Building a superpotential for an algebraic well, one function at a time

In the continuum in three dimensions, H = −∇² + V(r) (ħ = 1, mass ½), with V(r) = −25/(1 + r)⁴. Bound the lowest level E with ℓ = 0 by factorizing H. Errors are relative to the binding energy.

Bounds are rounded outwards (lower ones down, upper ones up). Errors come from the printed numbers, unless stated otherwise.

For ℓ = 0 and any φ(r), let A = d/dr − 1/r + φ. On reduced radial functions H = A†A + L, where L = V + φ′ + 2φ/r − φ², so E ≥ inf L (Barta), as A†A ≥ 0. If the solution of Au = 0 has a finite norm and energy, it gives the upper bound ⟨L⟩. Maximizing inf L is a convex problem. Of 27 candidate terms, each step adds the one that does best and can be rounded and proved in interval arithmetic, with near ties going to the shorter formula. A few of the others, picked by rank, are compared with it, using unrounded and uncertified optima. The tables give each step's bounds, L at a few radii, and the time to round and prove the lower bound. Errors are measured from the middle of the node count's interval.

1. Alone, 1/(5 + r) leaves an error of 69%. Using e^(−0.2r) instead would make it 1.1 times as large, and using a constant instead would make it 1.7 times as large. With φ = 9/(5 + r), L = 18/(r(5 + r)) − 90/(5 + r)² − 25/(1 + r)⁴ ≥ −1.369, tightest at r ≈ 0.50. Here u = r (5 + r)⁻⁹.
2. Adding 1/(0.2 + r) removes 81% of the error. That gain would be 91% as large with e^(−5r), 57% with r e^(−0.25r²) and under 1% with 1/r. With φ = 10.7/(5 + r) − 0.397/(0.2 + r), L = −0.794/(r(0.2 + r)) + 21.4/(r(5 + r)) + 0.239391/(0.2 + r)² + 8.4958/((0.2 + r)(5 + r)) − 125.19/(5 + r)² − 25/(1 + r)⁴ ≥ −0.92, tightest at r ≈ 0.37 and 2.3. Here u = r (0.2 + r)^(0.397) (5 + r)^(−10.7).
3. Adding r e^(−2r) removes 70% of the error. That gain would be 97% as large with e^(−5r), 70% with a constant and under 1% with 1/r. With φ = 10.1/(5 + r) − 0.404/(0.2 + r) + 0.63r e^(−2r), L = −0.808/(r(0.2 + r)) + 20.2/(r(5 + r)) + 0.240784/(0.2 + r)² + 8.1608/((0.2 + r)(5 + r)) − 112.11/(5 + r)² − 25/(1 + r)⁴ + 1.89e^(−2r) − 1.26r e^(−2r) + 0.50904r e^(−2r)/(0.2 + r) − 12.726r e^(−2r)/(5 + r) − 0.3969r²e^(−4r) ≥ −0.844, tightest at r ≈ 0.43 and 1.4.
4. Adding r e^(−0.2r) removes 52% of the error. That gain would be 96% as large with r e^(−0.04r²). With φ = 8.5/(5 + r) − 0.34/(0.2 + r) + 1.296r e^(−2r) + 0.143r e^(−0.2r), φ′ = −8.5/(5 + r)² + 8.5/(1 + 5r)² + 1.296(1 − 2r)e^(−2r) + 0.0286(5 − r)e^(−0.2r) and L ≥ −0.827, tightest at r ≈ 0.35, 1.1 and 3.2.
5. Adding r e^(−25r²) removes 53% of the error. That gain would be 41% as large with e^(−5r). With φ = 8.6/(5 + r) − 0.344/(0.2 + r) + 1.222r e^(−2r) + 0.1336r e^(−0.2r) − 0.29r e^(−25r²), φ′ = −8.6/(5 + r)² + 8.6/(1 + 5r)² + 1.222(1 − 2r)e^(−2r) + 0.02672(5 − r)e^(−0.2r) + 0.29(50r² − 1)e^(−25r²) and L ≥ −0.8187, tightest at r ≈ 0.49, 1.1 and 3.1.

A validated node count gives −0.8113592 < E < −0.8113591.
step | lower | error | upper | error | L(0.1) | L(0.49) | L(0.98) | L(1.8) | L(4) | time
1 | −1.369 | 69% | −0.736 | 9.3% | 14.76 | −1.367 | −1.072 | −0.883 | −0.651 | 10 ms
2 | −0.92 | 13% | −0.8093 | 0.25% | 1.818 | −0.874 | −0.786 | −0.902 | −0.800 | 40 ms
3 | −0.844 | 4.0% | −0.81067 | 0.085% | 0.674 | −0.839 | −0.834 | −0.836 | −0.684 | 60 ms
4 | −0.827 | 1.9% | −0.81125 | 0.013% | 0.004 | −0.816 | −0.825 | −0.815 | −0.814 | 0.1 s
5 | −0.8187 | 0.90% | −0.811336 | 0.0029% | −0.5617 | −0.8187 | −0.8178 | −0.8105 | −0.8040 | 0.2 s

Refitting without one term multiplies the final unrounded error by 33 (1/(5 + r)), 28 (1/(0.2 + r)), 5.6 (r e^(−2r)), 3.3 (r e^(−0.2r)) and 2.1 (r e^(−25r²)). At step 2 the dual optimum (uncertified), the lowest-energy distribution that these terms can't rule out, puts probabilities 0.365 and 0.635 at r ≈ 0.381 and 2.24. Its ⟨r⟩ ≈ 1.56 and ⟨V⟩ ≈ −2.65 compare with the true 1.12 and −2.63.